Hydrogen in a spherical cavity: Temple and Lehmann bounds

In atomic units, H = −½∇² − 1/r acts in the 3D continuum region r < 1, with ψ = 0 at r = 1. Enclose E, the second level with ℓ = 0. Levels are counted within that sector.

Bounds, including intermediate ones, are rounded outwards (lower ones down, upper ones up). Gaps and percentages come from the printed numbers.

If E < ρ ≤ E₃, the third level, then (H − E)(H − ρ) ≥ 0. That gives Temple's E ≥ ⟨H⟩ − variance/(ρ − ⟨H⟩) whenever ⟨H⟩ < ρ. Removing the wall at r = 1 lowers every level, to the Coulomb level n = 3, so E₃ ≥ −1²/(2·3²) ≥ −0.05556. A share 0.11 of the kinetic energy holds −1/r above its level n = 1, −0.5/0.11. The other 0.89 sees the empty cavity, whose third level exceeds 44.41, so E₃ ≥ 0.89·44.41 − 0.5/0.11 ≥ 34.97. The tangent 1/r ≤ (3/32)/r² + 8/3 turns the empty cavity's Bessel order 1/2 into 1/4. That function's third positive zero exceeds 9.042, so E₃ ≥ 9.042²/2 − 8/3 ≥ 38.21. Rounding down, take ρ = 38.

Put r = x and write the radial function as f(x). On 0 < x < 1,
  Hf = [−x f″ − 2f′ − 2f]/(2x).
The measure is x² dx, and f needs f(1) = 0. The first four basis functions are
  f₁ = 1 − x,  Hf₁ = 1
  f₂ = x − x²,  Hf₂ = −1/x + 2 + x
  f₃ = x² − x³,  Hf₃ = −3 + 5x + x²
  f₄ = x³ − x⁴,  Hf₄ = −6x + 9x² + x³
i, j | ⟨fᵢ, fⱼ⟩ | ⟨fᵢ, Hfⱼ⟩ | ⟨Hfᵢ, Hfⱼ⟩
1, 1 | 1/30 | 1/12 | 1/3
1, 2 | 1/60 | 1/20 | 5/12
2, 2 | 1/105 | 1/20 | 13/15
1, 3 | 1/105 | 1/30 | 9/20
2, 3 | 1/168 | 17/420 | 9/10
3, 3 | 1/252 | 31/840 | 233/210
1, 4 | 1/168 | 1/42 | 7/15
2, 4 | 1/252 | 9/280 | 389/420
3, 4 | 1/360 | 2/63 | 49/40
4, 4 | 1/495 | 73/2520 | 1787/1260

The 2×2 secular equation ε² − 20ε + 42 = 0 has roots 2.3843 and 17.616 (rounded up), so E ≤ 17.616. Lehmann's vector, which maximizes the Temple bound, is near
  f = 8f₁ − 17f₂ = 8 − 25x + 17x²,
  Hf = 17/x − 26 − 17x,
with ⟨H⟩ = 2597/148 ≈ 17.547 and variance 141.80. Subtracting 141.80/20.453 ≈ 6.933 gives E ≥ 10.61.
The 3×3 secular equation 2ε³ − 133ε² + 1932ε − 3864 = 0 has roots 2.3742, 17.425 and 46.702 (rounded up), so E ≤ 17.425. Lehmann's vector is near
  f = 4f₁ − 10f₂ + 3f₃ = 4 − 14x + 13x² − 3x³,
  Hf = 10/x − 25 + 5x + 3x²,
with ⟨H⟩ = 871/50 ≈ 17.420 and variance 124.14. Subtracting 124.14/20.58 ≈ 6.032 gives E ≥ 11.38.
The 4×4 secular equation ε⁴ − 160ε³ + 7104ε² − 88788ε + 172854 = 0 has roots 2.3740, 16.582, 46.391 and 94.654 (rounded up), so E ≤ 16.582. Lehmann's vector is near
  f = 6f₁ + f₂ − 43f₃ + 31f₄ = 6 − 5x − 44x² + 74x³ − 31x⁴,
  Hf = −1/x + 137 − 400x + 236x² + 31x³,
with ⟨H⟩ = 72897/4391 ≈ 16.60146 and variance 1.819. Subtracting 1.819/21.40 ≈ 0.08500 gives E ≥ 16.5164.

More polynomials close the gap, which is given relative to Δ = E₃ − E ≈ 24.3:
functions | Ritz upper | Temple with Ritz's vector | Lehmann lower | gap/Δ | seconds
2 | 17.7 | 10.6 | 10.6 | 0.29 | 0.004
3 | 17.5 | 11.3 | 11.3 | 0.26 | 0.002
4 | 16.582 | 16.378 | 16.522 | 0.0025 | 0.004
5 | 16.576 | 16.452 | 16.532 | 0.0018 | 0.004
7 | 16.57027 | 16.56977 | 16.57009 | 7.4e-6 | 0.007
9 | 16.57025610 | 16.57025553 | 16.57025592 | 7.4e-9 | 0.01

The lower bound that each floor gives, with four functions (the last is min Hψ/ψ for a polynomial with two nodes):
floor | ρ | Lehmann
free atom | −0.05556 | no bound
shared kinetic energy | 34.97 | 16.5071
inverse-square tangent | 38.21 | 16.5229
local energy | 40.8 | 16.5326
At ρ = 38, raising the lower bound from 16.522 to 16.57025592 closes 80% of the 4-function gap.

Local-energy bounds on the same level with ∂ψ/∂r = −σψ at r = 1:
σ | lower | upper
0 | 7.156 | 7.157
1 | 8.223 | 8.224
10 | 13.422 | 13.423
∞ (ψ = 0) | 16.570 | 16.571